Order of two Bloch levels at M in a hexagonal lattice with space group P6

A particle in the infinite continuum has H = −∇² + V, with

V = 0.3 C₁ − 0.2 C₂ + 0.1 C₃
C₁ = cos z
C₂ = [cos x + cos y + cos(x − y)] sin z
C₃ = cos(3x − y) + cos(2x − 3y) + cos(x + 2y)

The coordinates are the phases bᵢ·r of the cell's reciprocal basis, so ∇² = ∂x² + ∂x∂y + ∂y² + 1.5∂z², with energies in units of ħ²b₁²/2m. Reciprocal vectors G = (h, j, l) have integer entries, and |G|² = h² + hj + j² + 1.5l².

At Bloch vector k = (1/2, 0, 0), sector A is even under (x, y, z) → (−x, −y, z). Sector B is odd under (−x, −y, z). Bound their lowest levels, E_A and E_B, and Δ = E_B − E_A.

Bounds are rounded outwards (lower ones down, upper ones up). Percentages, and bounds on Δ for this V, come from the printed numbers.

Term by term V ≥ −(0.3×1 + 0.2×3 + 0.1×3) = −1.2, and subdividing the cell proves V ≥ v = −0.606.

Sector A has symmetrized waves of kinetic energy 0.25, 0.75, 1.75, …, of which 25 are needed.

function | kinetic energy t | mean square
f₁ = cos(x/2) | 0.25 | 1/2
f₂ = cos(x/2) cos z | 1.75 | 1/4
f₃ = cos(x/2) sin z | 1.75 | 1/4
f₄ = cos(x/2 − y) sin z | 2.25 | 1/4
f₅ = cos(3x/2 − y) sin z | 3.25 | 1/4
f₆ = cos(x/2 + y) sin z | 3.25 | 1/4
f₇ = cos(3x/2) sin z | 3.75 | 1/4
f₈ = cos(5x/2 − y) | 4.75 | 1/2
f₉ = cos(x/2 + 2y) | 5.25 | 1/2
f₁₀ = cos(5x/2 − y) cos z | 6.25 | 1/4
f₁₁ = cos(x/2) cos 2z | 6.25 | 1/4
f₁₂ = cos(x/2) sin 2z | 6.25 | 1/4
f₁₃ = cos(3x/2 − 3y) | 6.75 | 1/2
f₁₄ = cos(x/2 + 2y) cos z | 6.75 | 1/4
f₁₅ = cos(x/2 − y) sin 2z | 6.75 | 1/4
f₁₆ = cos(5x/2 − 3y) | 7.75 | 1/2
f₁₇ = cos(3x/2 − y) sin 2z | 7.75 | 1/4
f₁₈ = cos(x/2 + y) sin 2z | 7.75 | 1/4
f₁₉ = cos(3x/2) sin 2z | 8.25 | 1/4
f₂₀ = cos(3x/2 − 3y) cos z | 8.25 | 1/4
f₂₁ = cos(5x/2 − 3y) cos z | 9.25 | 1/4
f₂₂ = cos(3x/2 + 2y) | 9.25 | 1/2
f₂₃ = cos(7x/2 − y) | 9.75 | 1/2
f₂₄ = cos(3x/2 + 2y) cos z | 10.75 | 1/4
f₂₅ = cos(7x/2 − y) cos z | 11.25 | 1/4

C₁f₁ = f₂
C₂f₁ = (1/2) f₃ + f₄ + (1/2) f₅ + (1/2) f₆ + (1/2) f₇
C₃f₁ = (1/2) f₈ + (1/2) f₉ + (1/2) f₁₃ + (1/2) f₁₆ + (1/2) f₂₂ + (1/2) f₂₃
Vf₁ = 0.3 f₂ − 0.1 f₃ − 0.2 f₄ − 0.1 f₅ − 0.1 f₆ − 0.1 f₇ + 0.05 f₈ + 0.05 f₉ + 0.05 f₁₃ + 0.05 f₁₆ + 0.05 f₂₂ + 0.05 f₂₃
C₁f₂ = (1/2) f₁ + (1/2) f₁₁
C₂f₂ = (1/4) f₁₂ + (1/2) f₁₅ + (1/4) f₁₇ + (1/4) f₁₈ + (1/4) f₁₉
C₃f₂ = (1/2) f₁₀ + (1/2) f₁₄ + (1/2) f₂₀ + (1/2) f₂₁ + (1/2) f₂₄ + (1/2) f₂₅
Vf₂ = 0.15 f₁ + 0.05 f₁₀ + 0.15 f₁₁ − 0.05 f₁₂ + 0.05 f₁₄ − 0.1 f₁₅ − 0.05 f₁₇ − 0.05 f₁₈ − 0.05 f₁₉ + 0.05 f₂₀ + 0.05 f₂₁ + 0.05 f₂₄ + 0.05 f₂₅

So f₁ has energy θ = 0.25, and squared couplings (after normalization) w₂ = 0.3²/2 = 0.045, w₃ = 0.1²/2 = 0.005, w₄ = 0.2²/2 = 0.02, w₅ = 0.1²/2 = 0.005, w₆ = 0.1²/2 = 0.005, w₇ = 0.1²/2 = 0.005, w₈ = 0.05² = 0.0025, w₉ = 0.05² = 0.0025, w₁₃ = 0.05² = 0.0025, w₁₆ = 0.05² = 0.0025, w₂₂ = 0.05² = 0.0025 and w₂₃ = 0.05² = 0.0025. Orthogonal to f₁ and f₂, H ≥ t + v ≥ 0.75 − 0.606 = 0.144. So E = 0.143 is a lower bound if the Schur complement of H − E on f₁ and f₂ is nonnegative. Each other function lowers that by at most the product of its couplings over t + v − E, which leaves 1/2 × [[a, b], [b, c]], with
a = 0.107 − 0.005/1.001 − 0.02/1.501 − 0.01/2.501 − 0.005/3.001 − 0.0025/4.001 − 0.0025/4.501 − 0.0025/6.001 − 0.0025/7.001 − 0.0025/8.501 − 0.0025/9.001 ≥ 0.0804
c = 0.8035 − 0.01375/5.501 − 0.00625/6.001 − 0.0025/7.001 − 0.0025/7.501 − 0.00125/8.501 − 0.00125/10.001 − 0.00125/10.501 ≥ 0.7988
b = 0.15
As a > 0 and ac ≥ b², E_A ≥ 0.143. From above, f₁ + u f₂ has energy (0.25 + 0.3 u + 0.875 u²)/(1 + 0.5 u²), and u = −0.2 gives E_A ≤ 0.221.

Sector B starts at t = 0.25, 0.75, 1.75, …, of which 23 are needed.

function | t | mean square
g₁ = sin(x/2) | 0.25 | 1/2
g₂ = sin(x/2) sin z | 1.75 | 1/4
g₃ = sin(x/2) cos z | 1.75 | 1/4
g₄ = sin(3x/2 − y) sin z | 3.25 | 1/4
g₅ = sin(x/2 + y) sin z | 3.25 | 1/4
g₆ = sin(3x/2) sin z | 3.75 | 1/4
g₇ = sin(5x/2 − y) | 4.75 | 1/2
g₈ = sin(x/2 + 2y) | 5.25 | 1/2
g₉ = sin(5x/2 − y) cos z | 6.25 | 1/4
g₁₀ = sin(x/2) sin 2z | 6.25 | 1/4
g₁₁ = sin(x/2) cos 2z | 6.25 | 1/4
g₁₂ = sin(3x/2 − 3y) | 6.75 | 1/2
g₁₃ = sin(x/2 + 2y) cos z | 6.75 | 1/4
g₁₄ = sin(5x/2 − 3y) | 7.75 | 1/2
g₁₅ = sin(3x/2 − y) sin 2z | 7.75 | 1/4
g₁₆ = sin(x/2 + y) sin 2z | 7.75 | 1/4
g₁₇ = sin(3x/2) sin 2z | 8.25 | 1/4
g₁₈ = sin(3x/2 − 3y) cos z | 8.25 | 1/4
g₁₉ = sin(5x/2 − 3y) cos z | 9.25 | 1/4
g₂₀ = sin(3x/2 + 2y) | 9.25 | 1/2
g₂₁ = sin(7x/2 − y) | 9.75 | 1/2
g₂₂ = sin(3x/2 + 2y) cos z | 10.75 | 1/4
g₂₃ = sin(7x/2 − y) cos z | 11.25 | 1/4

C₁g₁ = g₃
C₂g₁ = −(1/2) g₂ + (1/2) g₄ + (1/2) g₅ + (1/2) g₆
C₃g₁ = −(1/2) g₇ − (1/2) g₈ − (1/2) g₁₂ + (1/2) g₁₄ + (1/2) g₂₀ + (1/2) g₂₁
Vg₁ = 0.1 g₂ + 0.3 g₃ − 0.1 g₄ − 0.1 g₅ − 0.1 g₆ − 0.05 g₇ − 0.05 g₈ − 0.05 g₁₂ + 0.05 g₁₄ + 0.05 g₂₀ + 0.05 g₂₁
C₁g₃ = (1/2) g₁ + (1/2) g₁₁
C₂g₃ = −(1/4) g₁₀ + (1/4) g₁₅ + (1/4) g₁₆ + (1/4) g₁₇
C₃g₃ = −(1/2) g₉ − (1/2) g₁₃ − (1/2) g₁₈ + (1/2) g₁₉ + (1/2) g₂₂ + (1/2) g₂₃
Vg₃ = 0.15 g₁ − 0.05 g₉ + 0.05 g₁₀ + 0.15 g₁₁ − 0.05 g₁₃ − 0.05 g₁₅ − 0.05 g₁₆ − 0.05 g₁₇ − 0.05 g₁₈ + 0.05 g₁₉ + 0.05 g₂₂ + 0.05 g₂₃

Here θ = 0.25, and w₂ = 0.1²/2 = 0.005, w₃ = 0.3²/2 = 0.045, w₄ = 0.1²/2 = 0.005, w₅ = 0.1²/2 = 0.005, w₆ = 0.1²/2 = 0.005, w₇ = 0.05² = 0.0025, w₈ = 0.05² = 0.0025, w₁₂ = 0.05² = 0.0025, w₁₄ = 0.05² = 0.0025, w₂₀ = 0.05² = 0.0025 and w₂₁ = 0.05² = 0.0025. Keeping g₁ and g₃, with E = 0.143 below 0.75 − 0.606:
a = 0.107 − 0.005/1.001 − 0.01/2.501 − 0.005/3.001 − 0.0025/4.001 − 0.0025/4.501 − 0.0025/6.001 − 0.0025/7.001 − 0.0025/8.501 − 0.0025/9.001 ≥ 0.0938
c = 0.8035 − 0.01375/5.501 − 0.00125/6.001 − 0.0025/7.001 − 0.0025/7.501 − 0.00125/8.501 − 0.00125/10.001 − 0.00125/10.501 ≥ 0.7997
b = 0.15
As a > 0 and ac ≥ b², E_B ≥ 0.143. From above, g₁ + u g₃ has energy (0.25 + 0.3 u + 0.875 u²)/(1 + 0.5 u²), and u = −0.2 gives E_B ≤ 0.221.

So far −0.078 ≤ Δ ≤ 0.078, which leaves the order open. Now let P project on a sector's n functions of least kinetic energy, listed above or not. Ritz's upper bound ignores the rest. Schur's lower bound keeps the couplings to them, but lowers V to −0.606 among them. Aronszajn's lowers W = V + 0.606 ≥ 0 to WP(PWP)⁻¹PW, and also bounds the second level, which Temple's inequality needs.

sector | n | Ritz (upper) | Schur | Aronszajn | Temple | (upper − best lower)/splitting | time
A | 1 | 0.25 | 0.14 | 0.14 | no bound | 1142% | 5 ms
A | 6 | 0.218 | 0.195 | 0.196 | 0.107 | 228% | 6 ms
A | 15 | 0.2044 | 0.1999 | 0.2000 | 0.1617 | 46% | 8 ms
A | 39 | 0.20150 | 0.20049 | 0.20050 | 0.18516 | 10% | 17 ms
A | 90 | 0.2005705 | 0.2005674 | 0.2005675 | 0.2004840 | 0.031% | 42 ms
A | 177 | 0.20056771 | 0.20056761 | 0.20056761 | 0.20056354 | 0.0010% | 0.1 s
B | 1 | 0.25 | 0.14 | 0.14 | no bound | 1142% | 5 ms
B | 6 | 0.2174 | 0.2090 | 0.2091 | 0.1540 | 86% | 6 ms
B | 15 | 0.2142 | 0.2096 | 0.2097 | 0.1716 | 47% | 9 ms
B | 39 | 0.21112 | 0.21012 | 0.21013 | 0.19542 | 10% | 16 ms
B | 90 | 0.2102012 | 0.2101996 | 0.2101996 | 0.2101559 | 0.017% | 44 ms
B | 177 | 0.21019980 | 0.21019970 | 0.21019970 | 0.21019551 | 0.0010% | 0.1 s

Hence 0.00963199 ≤ Δ ≤ 0.00963219, and A is lower. Among all the levels at this k (uncertified), E_A is band 1 and E_B is band 2.

First-order perturbation theory gives Δ = 0, missing the splitting. Second order gives 0.25 − 0.05/1.5 − 0.02/2 − 0.01/3 − 0.005/3.5 − 0.0025/4.5 − 0.0025/5 − 0.0025/6.5 − 0.0025/7.5 − 0.0025/9 − 0.0025/9.5 ≈ 0.19959 for A, which is provably too low, by about 10% of |Δ|. For B it gives 0.25 − 0.05/1.5 − 0.01/3 − 0.005/3.5 − 0.0025/4.5 − 0.0025/5 − 0.0025/6.5 − 0.0025/7.5 − 0.0025/9 − 0.0025/9.5 ≈ 0.20959, which is provably too low, by about 6.3% of |Δ|.

With λV in place of V, the two unrounded second-order sums predict Δ ≈ 0.01 λ².

λ | predicted | certified Δ
−1 | 0.0100 | [0.0103, 0.0104]
0.25 | 0.000625 | [0.000619, 0.000620]
0.5 | 0.00250 | [0.00245, 0.00246]
1 | 0.0100 | [0.00963, 0.00964]
2 | 0.0400 | [0.0369, 0.0370]
4 | 0.160 | [0.134, 0.135]